Two-electron density-matrix bounds for singlet ScP, (6e, 9o)

The bond length is set to 2.17 Å. H is the Coulomb Hamiltonian of 6 electrons in the 9 natural orbitals of a ¹A₁ CASSCF/cc-pVTZ solution, with 15 inner orbitals (9 a₁, 3 b₁, 3 b₂) kept full. This finite model is defined by its integrals in double precision, and its lower bounds say nothing about the continuum.

Orbitals (C2v labels; main atomic weights; outer means beyond the valence shells):
1 (b₁), 2 (b₂): π; P 3p 69%, Sc 3d 28%
3 (a₁): σ; P 3p 55%, Sc 4s 30%
4 (a₁): σ*; Sc 4s 50%, P 3p 36%, non-valence 13%
5 (b₁), 6 (b₂): π*; Sc 3d 61%, P 3p 30%
7 (a₁): partly outer Sc dσ
8 (a₁), 9 (a₂): outer P dδ

The determinant Φ with occupations |222000000⟩ lies at −1100.4039 hartree. E is H's lowest singlet eigenvalue, in millihartree (mEh) from there, and −E will be called the correlation energy. How closely does each positivity condition bound E, and what does it forbid?

Energy bounds are rounded outwards (lower ones down, upper ones up). The gaps and percentages that follow come from the printed numbers, and are rounded down where marked ≥.

⟨H⟩ is linear in the one- and two-electron density matrices (the moments), so its minimum under conditions that every state obeys is a lower bound, here certified in interval arithmetic. The minimizing moments are called the optimum. With annihilators a, occupations n = a†a and their total N, ⟨B†B⟩ ≥ 0 for any linear combination B of monomials aa (D), a†a† (Q) or a†a (G). For aaa (T1) or a†aa (T2), the three-electron terms cancel in ⟨B†B + BB†⟩ ≥ 0. The moments are spin-invariant, and obey the sum rules ⟨X(N − 6)⟩ = ⟨XS_z⟩ = 0 for X = 1 or a†a. So the 6 electrons form 6 singlet and 9 triplet pairs, and the 12 holes 21 and 45. The 498 distinct moments fill blocks of these sizes.
operators | A₁ | A₂ | B₁ | B₂
D, Q, spin 0 | 17 | 8 | 10 | 10
D, Q, spin 1 | 8 | 8 | 10 | 10
G, spin 0 | 25 | 16 | 20 | 20
G, spin 1 | 25 | 16 | 20 | 20
T1, spin 1/2 | 64 | 56 | 60 | 60
T1, spin 3/2 | 16 | 24 | 22 | 22
T2, spin 1/2 | 196 | 169 | 182 | 182
T2, spin 3/2 | 80 | 80 | 82 | 82

H couples Φ by V = 94 mEh to a function with occupations |220200000⟩ that lies Δ = 222 above it, so those two alone reach about Δ/2 − √(V² + Δ²/4) = −34. Full CI (672 ¹A₁ functions) gives a state Ψ with the leading weights |222000000⟩ 0.816, |220200000⟩ 0.073, |112011000⟩ 0.021, |022020000⟩ 0.014, |202002000⟩ 0.014, |121110000⟩ 0.0071 and occupations 1.905, 1.905, 1.794, 0.184, 0.081, 0.081, 0.022, 0.015, 0.015. Ψ proves E ≤ −133.210 and is numerically exact, so a lower bound's gap to that is its own slack. Among cheaper upper bounds, CISD (57 functions) gives −114.5, CISDT (203 functions) gives −119.7 and CISDTQ (458 functions) gives −131.25.

In the ladder, Pauli caps each spin orbital at one electron. An eigenvalue is the least value of a condition's mean square over B with coefficients of norm 1, and the last column has those below −10⁻⁵ of the next two conditions, at each optimum.
conditions | E ≥ | gap | gap over −E | seconds | eigenvalues
D | −750 | 616.79 | 463% | 0.2 | Q −1.2, G −2.3
D+Pauli | −746 | 612.79 | 460% | 0.2 | Q −0.98, G −2.0
DQ | −710 | 576.79 | 433% | 0.3 | G −1.6, T1 −0.39
DG | −149.69 | 16.48 | 12% | 0.5 | Q −0.096, T1 −0.095
DQG | −147.08 | 13.87 | 10% | 0.5 | T1 −0.011, T2 −0.019
DQG+T1 | −144.25 | 11.04 | 8.3% | 1.1 | T2 −0.013
DQG+T2 | −134.753 | 1.543 | 1.2% | 5.7 | –
DQG+T1+T2 | −134.753 | 1.543 | 1.2% | 7.8 | –

D alone lets orbital 1 [π] hold 2.18 electrons, and Pauli closes 0.6% of the D gap.

The D+Pauli optimum violates Q, for example on orbitals 1, 2 [π]. Take B₁ = a†₁↑a†₁↓ and B₂ = a†₂↑a†₂↓.
rounded mean of | Ψ | D+Pauli
B₁†B₁ = (1−n₁↑)(1−n₁↓) = 1 − n₁↑ − n₁↓ + n₁↑n₁↓ | 0.024 | −0.026
B₂†B₂ = (1−n₂↑)(1−n₂↓) = 1 − n₂↑ − n₂↓ + n₂↑n₂↓ | 0.024 | −0.026
B₁†B₂ = a₁↓a₁↑a†₂↑a†₂↓ = a†₂↑a†₂↓a₁↓a₁↑ | 0.006 | −0.925
The last column's −0.026 for B₁ is already impossible, and the cross term makes it worse. For B = B₁ + B₂, ⟨B†B⟩ = −0.026 − 0.026 − 2×0.925 = −1.902, against 0.060 in Ψ. In all, Q closes 5.9% of the D+Pauli gap. Imposing this 2×2 block alone gives E ≥ −738, or 22% of the gain from Q. All of Q on these 2 orbitals gives E ≥ −738, or 22% of that gain.

The DQ optimum violates G, for example on orbitals 3 [σ] and 4 [σ*]. Take B₁ = a†₄↓a₃↓ and B₂ = a†₃↑a₄↑.
rounded mean of | Ψ | DQ
B₁†B₁ = n₃↓(1−n₄↓) = n₃↓ − n₃↓n₄↓ | 0.895 | 0.662
B₂†B₂ = (1−n₃↑)n₄↑ = n₄↑ − n₃↑n₄↑ | 0.090 | 0.151
B₁†B₂ = a†₃↓a₄↓a†₃↑a₄↑ = a†₃↑a†₃↓a₄↓a₄↑ | −0.268 | −0.492
In the last column the cross term's size exceeds the Cauchy–Schwarz limit √(0.662×0.151) = 0.316. For B = B₁ + 2B₂, ⟨B†B⟩ = 0.662 + 4×0.151 − 4×0.492 = −0.702, against 0.183 in Ψ. In all, G closes 98% of the DQ gap. Imposing this 2×2 block alone gives E ≥ −708, or 0.4% of the gain from G. All of G on these 2 orbitals gives E ≥ −707, or 0.5% of that gain.

The DG optimum violates Q, for example on orbitals 1 [π], 3 [σ] and 4 [σ*]. Take B₁ = a†₄↑a†₄↓, B₂ = a†₃↑a†₃↓ and B₃ = a†₁↑a†₁↓.
rounded mean of | Ψ | DG
B₁†B₁ = (1−n₄↑)(1−n₄↓) = 1 − n₄↑ − n₄↓ + n₄↑n₄↓ | 0.899 | 0.881
B₂†B₂ = (1−n₃↑)(1−n₃↓) = 1 − n₃↑ − n₃↓ + n₃↑n₃↓ | 0.088 | 0.101
B₃†B₃ = (1−n₁↑)(1−n₁↓) = 1 − n₁↑ − n₁↓ + n₁↑n₁↓ | 0.024 | 0.024
B₁†B₂ = a₄↓a₄↑a†₃↑a†₃↓ = a†₃↑a†₃↓a₄↓a₄↑ | −0.268 | −0.292
B₁†B₃ = a₄↓a₄↑a†₁↑a†₁↓ = a†₁↑a†₁↓a₄↓a₄↑ | −0.013 | −0.054
B₂†B₃ = a₃↓a₃↑a†₁↑a†₁↓ = a†₁↑a†₁↓a₃↓a₃↑ | 0.007 | −0.022
For B = B₁ + 2B₂ + 2B₃, the last column gives ⟨B†B⟩ = 0.881 + 4×0.101 + 4×0.024 − 4×0.292 − 4×0.054 − 8×0.022 = −0.179, against 0.279 in Ψ. In all, Q closes 16% of the DG gap. Imposing this 3×3 block alone gives E ≥ −149.51, or 6.9% of the gain from Q. All of Q on these 3 orbitals gives E ≥ −149.30, or 15% of that gain.

The DQG optimum violates T1, for example on orbitals 3 [σ], 4 [σ*] and 7 [partly outer Sc dσ]. Take B₁ = a₇↓a₇↑a₃↑, B₂ = a₄↓a₄↑a₃↑ and B₃ = a₇↑a₄↓a₃↑ (braces are anticommutators).
rounded mean of | Ψ | DQG
{B₁†, B₁} = n₃↑n₇↑n₇↓ + (1−n₃↑)(1−n₇↑)(1−n₇↓) = 1 − n₃↑ − n₇↑ − n₇↓ + n₃↑n₇↑ + n₃↑n₇↓ + n₇↑n₇↓ | 0.0930 | 0.0953
{B₂†, B₂} = n₃↑n₄↑n₄↓ + (1−n₃↑)(1−n₄↑)(1−n₄↓) | 0.0111 | 0.0087
{B₃†, B₃} = n₃↑n₄↓n₇↑ + (1−n₃↑)(1−n₄↓)(1−n₇↑) | 0.0103 | 0.0029
{B₁†, B₂} = [n₃↑ + (1−n₃↑)]a†₇↑a†₇↓a₄↓a₄↑ = a†₇↑a†₇↓a₄↓a₄↑ | 0.0133 | 0.0226
{B₁†, B₃} = −[n₃↑n₇↑ − (1−n₃↑)(1−n₇↑)]a†₇↓a₄↓ = (1 − n₃↑ − n₇↑)a†₇↓a₄↓ | −0.0060 | −0.0045
{B₂†, B₃} = −[n₃↑n₄↓ − (1−n₃↑)(1−n₄↓)]a†₄↑a₇↑ = (1 − n₃↑ − n₄↓)a†₄↑a₇↑ | 0.0048 | 0.0052
For B = B₁ − 3B₂ + 3B₃, the last column gives ⟨B†B + BB†⟩ = 0.0953 + 9×0.0087 + 9×0.0029 − 6×0.0226 − 6×0.0045 − 18×0.0052 = −0.0565, against 0.0834 in Ψ. In all, T1 closes 20% of the DQG gap. Imposing this 3×3 block alone gives E ≥ −146.94, or 4.9% of the gain from T1. All of T1 on these 3 orbitals gives E ≥ −146.88, or 7.1% of that gain.

The DQG optimum violates T2, for example on orbitals 1 [π], 3 [σ], 4 [σ*], 5 [π*] and 7 [partly outer Sc dσ]. Take B₁ = a†₅↓a₇↑a₄↑ and B₂ = a†₁↓a₄↑a₃↑.
rounded mean of | Ψ | DQG
{B₁†, B₁} = n₄↑(1−n₅↓)n₇↑ + (1−n₄↑)n₅↓(1−n₇↑) = n₅↓ − n₄↑n₅↓ + n₄↑n₇↑ − n₅↓n₇↑ | 0.0306 | 0.0392
{B₂†, B₂} = (1−n₁↓)n₃↑n₄↑ + n₁↓(1−n₃↑)(1−n₄↑) | 0.0099 | 0.0004
{B₁†, B₂} = −[n₄↑ + (1−n₄↑)]a†₁↓a†₇↑a₅↓a₃↑ = −a†₁↓a†₇↑a₅↓a₃↑ | 0.0114 | 0.0134
In the last column the cross term's size exceeds the Cauchy–Schwarz limit √(0.0392×0.0004) = 0.0040. For B = B₁ − 2B₂, ⟨B†B + BB†⟩ = 0.0392 + 4×0.0004 − 4×0.0134 = −0.0128, against 0.0246 in Ψ. In all, T2 closes 89% of the DQG gap. Imposing this 2×2 block alone gives E ≥ −147.05, or 0.2% of the gain from T2. All of T2 on these 5 orbitals gives E ≥ −146.12, or 7.8% of that gain.

The DQG+T1 optimum violates T2, for example on orbitals 1 [π], 4 [σ*] and 5, 6 [π*]. Take B₁ = a†₆↓a₆↑a₅↑, B₂ = a†₁↓a₅↑a₁↑ and B₃ = a†₄↓a₅↑a₄↑.
rounded mean of | Ψ | DQG+T1
{B₁†, B₁} = n₅↑n₆↑(1−n₆↓) + (1−n₅↑)(1−n₆↑)n₆↓ = n₆↓ + n₅↑n₆↑ − n₅↑n₆↓ − n₆↑n₆↓ | 0.0165 | 0.0147
{B₂†, B₂} = n₁↑(1−n₁↓)n₅↑ + (1−n₁↑)n₁↓(1−n₅↑) | 0.0067 | 0.0064
{B₃†, B₃} = n₄↑(1−n₄↓)n₅↑ + (1−n₄↑)n₄↓(1−n₅↑) | 0.0069 | 0.0049
{B₁†, B₂} = −[n₅↑ + (1−n₅↑)]a†₁↓a†₆↑a₆↓a₁↑ = −a†₁↓a†₆↑a₆↓a₁↑ | −0.0033 | −0.0055
{B₁†, B₃} = −[n₅↑ + (1−n₅↑)]a†₄↓a†₆↑a₆↓a₄↑ = −a†₄↓a†₆↑a₆↓a₄↑ | 0.0024 | 0.0052
{B₂†, B₃} = [n₅↑ + (1−n₅↑)]a†₁↑a†₄↓a₄↑a₁↓ = a†₁↑a†₄↓a₄↑a₁↓ | 0.0012 | 0.0041
For B = B₁ + B₂ − B₃, the last column gives ⟨B†B + BB†⟩ = 0.0147 + 0.0064 + 0.0049 − 2×0.0055 − 2×0.0052 − 2×0.0041 = −0.0036, against 0.0163 in Ψ. In all, T2 closes 86% of the DQG+T1 gap. Imposing this 3×3 block alone gives E ≥ −144.23, or 0.2% of the gain from T2. All of T2 on these 4 orbitals gives E ≥ −144.21, or 0.4% of that gain.

The optima's moments, here and above, are uncertified. In this selection, n with no arrow counts both spins, and S is an orbital's spin.
rounded mean of | Ψ | DQG+T1+T2 | DQG+T1 | DQG | DQ
n₁, n₂ | 1.905 | 1.899 | 1.880 | 1.875 | 1.483
n₃ | 1.794 | 1.791 | 1.777 | 1.782 | 1.447
n₄ | 0.184 | 0.186 | 0.205 | 0.201 | 0.425
n₅, n₆ | 0.081 | 0.085 | 0.095 | 0.098 | 0.505
n₇ | 0.022 | 0.023 | 0.029 | 0.028 | 0.091
n₈, n₉ | 0.015 | 0.015 | 0.019 | 0.021 | 0.031
a†₄↑a†₄↓a₃↓a₃↑ | −0.268 | −0.267 | −0.277 | −0.283 | −0.492
a†₅↑a†₅↓a₁↓a₁↑ | −0.124 | −0.128 | −0.145 | −0.149 | −0.353
a†₇↑a†₇↓a₃↓a₃↑ | −0.041 | −0.042 | −0.069 | −0.069 | −0.143
S₁·S₅ | −0.026 | −0.025 | −0.027 | −0.024 | −0.037
S₃·S₇ | −0.009 | −0.009 | −0.008 | −0.008 | −0.001

So −134.753 ≤ E ≤ −133.210. CISD provably holds at least 114.5/147.08 ≥ 77.8% of the correlation energy by DQG, and 114.5/134.753 ≥ 84.9% by DQG+T1+T2.